Which of these steps are valid? Checking proposed lower bounds for the ¹D energy of S¹²⁺

In S¹²⁺, N = 4 electrons move around a fixed nucleus of charge Z = 16. In atomic units their nonrelativistic Hamiltonian is H = Σ h_i + Σ 1/r_ij, with h = −½∇² − Z/r and the second sum over the 6 pairs. We bound E, the lowest energy with total spin S = 0, orbital angular momentum L = 2 and even parity, in the continuum and not just in a basis set. H conserves those and the z components of S and L, so we fix them all. States and levels of H always mean those of this sector. Working is shown rounded, but the final bounds have been verified in interval arithmetic from the exact integrals. Bounds on E are rounded outwards, and other bounds may be too. Some working uses unrounded values, so its last digits may not match, and a number printed as zero may only be small.

Shells and pairs
The levels of h are −Z²/2n², which is −128 for the K shell (1s) and −32 for the L shell (2s and 2p). Call everything orthogonal to them external, or X. There h ≥ −Z²/18 = −14.22. The lowest occupation of the shells is K²L², with a one-electron energy of −(5/4)Z² = −320. Its only ¹D term comes from the configuration 1s² 2p². Call it Φ. Here are the hydrogenic pair states, with the mean number of pairs that Φ has in each.
pair | number | ⟨r₁₂⟩ | ⟨1/r₁₂⟩
1s² ¹S | 1 | 0.1367 | 10.00
1s2s ¹S | 0 | 0.3857 | 3.709
1s2s ³S | 0 | 0.3913 | 3.007
1s2p ¹P° | 1 | 0.3193 | 4.158
1s2p ³P° | 3 | 0.3363 | 3.612
2p² ¹D | 1 | 0.4415 | 2.962

The upper bound
Summed over the pairs, the repulsion is 10.00 + 4.158 + 3·3.612 + 2.962 = 27.96, so the hydrogenic state has the energy −292.04. With Z − q in place of Z in its orbitals, it has −(5/4)(Z² − q²) + 1.747(Z − q). That is least at q = 0.699, and gives E ≤ −292.65. Hydrogenic orbitals with the separate charges 15.6 for 1s and 13.9 for 2p give E ≤ −293.20.

A valid lower bound to start from
Bazley's inequality says that 1/r₁₂ ≥ Π(Π r₁₂ Π)⁻¹Π for any projector Π on pair states. For each pair we may choose Π according to where the other electrons are, since that commutes with everything that acts on the pair. Take Π to project on the KK, KL or LL pair states, whichever makes the number of K electrons 2. The resulting Hamiltonian conserves the occupation of the shells. With two K electrons, each pair within the K and L shells keeps a repulsion of 1/⟨r₁₂⟩. All other pairs keep nothing.

Φ keeps a repulsion of 7.314 + 3.132 + 3·2.973 + 2.265 = 21.63, which gives an energy of −298.37. Each other occupation that occurs in the sector has a floor under its energy.
occupation | one-electron energy ≥ | lowest term | repulsion kept | floor
K²LX | −302.22 | 1s² 2s ²S | 12.44 | −289.78
K²X² | −284.44 | 1s² ¹S | 7.31 | −277.13
Of the remaining occupations that symmetry doesn't rule out, KL³ has the lowest floor, −224.00.
So −298.37 ≤ E ≤ −293.20. Here, as exercises, are some proposals for other steps that a proof might take. We set them knowing the answers, and any of them may be wrong on purpose. An operator inequality has to hold in every state, so one test function can refute it, but only an argument can confirm it.

Proposal 1
Use a mean field. Let σ be 1/3 of the spherically averaged density of Φ, and U its potential. Since Coulomb energies are positive, Σ 1/r_ij ≥ Σ U(r_i) − ½∫σU.
Check: The whole density has the classical energy J = 41.4. So in Φ the right side has the mean (2·1/3 − 1/9)J = 23.0, and the left side 28.0. That looks fine. But put one electron at the nucleus, where U = 13.3, and the others far away and far apart. The left side tends to 0, and the right side to 13.3 − 4.59 = 8.74. So the step is false. The positive quantity includes each electron's energy with itself, which is infinite for a point. Onsager's repair spreads each electron over a sphere of radius a, averages U over it, and subtracts N/2a.

Proposal 2
The same floors, taken over all terms, show that the ground-state energy of S¹³⁺ is at least −275.56. One more electron has h ≥ −128, and its repulsion is positive, so E ≥ −403.56.
Check: For each position of the last electron, the state is antisymmetric in the other three, so their bound applies. So the step is valid. But it forgets the Pauli principle between the last electron and the others, and puts it in the full K shell, which costs (3/8)Z² = 96.

Proposal 3
Keep part of the repulsion in all the other pair states too. With ψ = 1s2p ³P°, V = 1/r₁₂ and Q = 1 − |ψ⟩⟨ψ|, use V ≥ 2.97|ψ⟩⟨ψ| + 0.5QVQ.
Check: Bazley's loss Δ = 3.612 − 1/0.3363 = 0.638 is a Schur complement: it is what the coupling QVψ costs when all of QVQ is there to resist it. With only 0.5 of QVQ left, the cost is Δ/0.5 = 1.28, and it is reached by f = [1 + c(r₁₂ − ⟨r₁₂⟩)]ψ with c = 1/(0.5⟨r₁₂⟩) = 5.95. So ψ can keep up to 2.335, and the step is false.

Proposal 4
For ψ = 2p² ¹D, start from Bazley's inequality for a higher power, 1/r₁₂² ≥ |ψ⟩⟨ψ|/⟨r₁₂²⟩, and take the square root of both sides.
Check: The two sides don't commute, but powers between 0 and 1 preserve inequalities between positive operators all the same (Löwner and Heinz). So the step is valid. With ⟨r₁₂²⟩ = 0.234 it keeps 2.07, against 1/⟨r₁₂⟩ = 2.26.

Proposal 5
Raise the floor under external p electrons. Count the p orbitals χ with radial part r² exp(−7.5r) along with the K and L shells. Then every p orbital orthogonal to all of these has ⟨h⟩ ≥ −8.37.
Check: Made orthogonal to 2p, χ has the weight 0.715 in 3p, at −14.22, and 0.097 in 4p, at −8.00. The combination of those two that is orthogonal to χ has ⟨h⟩ = −(0.097·14.22 + 0.715·8.00)/0.812 = −8.75. So the step is false. In the other direction, an orbital orthogonal to χ has a weight of at most 1 − 0.715 in 3p, and the rest is at −8.00 or above. So ⟨h⟩ ≥ −9.78 is valid.

Proposal 6
Let the pair state ψ = 1s2p ¹P° keep more, at the price of an attraction in every other pair state: 1/r₁₂ ≥ 3.54|ψ⟩⟨ψ| − κ(1 − |ψ⟩⟨ψ|), with κ = 10.
Check: This gives up 4.158 − 3.54 = 0.618 in ψ. Test it on f = [1 + c(r₁₂ − ⟨r₁₂⟩)]ψ, which keeps the electrons further apart and has ⟨ψ|f⟩ = 1. With u = ⟨r₁₂⟩⟨1/r₁₂⟩ − 1 = 0.327, its repulsion is ⟨1/r₁₂⟩ − 2cu + c²u⟨r₁₂⟩, and its weight outside ψ is c² times the variance of r₁₂, which is 0.0226. At the worst c, 0.990, we find that ψ must give up at least 0.327²/(0.327·0.319 + 10·0.0226) = 0.324. The step passes that test, but a test is no proof. For a sufficient condition, the Schur complement shows that it is enough to give up 1/(1/Δ + κ/σ²), where Δ = ⟨1/r₁₂⟩ − 1/⟨r₁₂⟩ = 1.03 and σ² = 11.3 is the variance of 1/r₁₂. That comes to 0.538, so the step is valid.

Proposal 7
Let each K electron screen the others like a point charge of 1. That is, for a pair with exactly one electron in the 1s orbital, take the mean of 1/r₁₂ to be at least the other electron's mean of 1/r.
Check: An L electron has ⟨1/r⟩ = Z/4. So the KL pairs of Φ would need a repulsion of at least 16.0, and have 4.158 + 3·3.612 = 15.0. So the step is false, even in Φ. No positive charge would do, since an electron close to the nucleus has any large 1/r, while the potential of the 1s cloud never exceeds 16.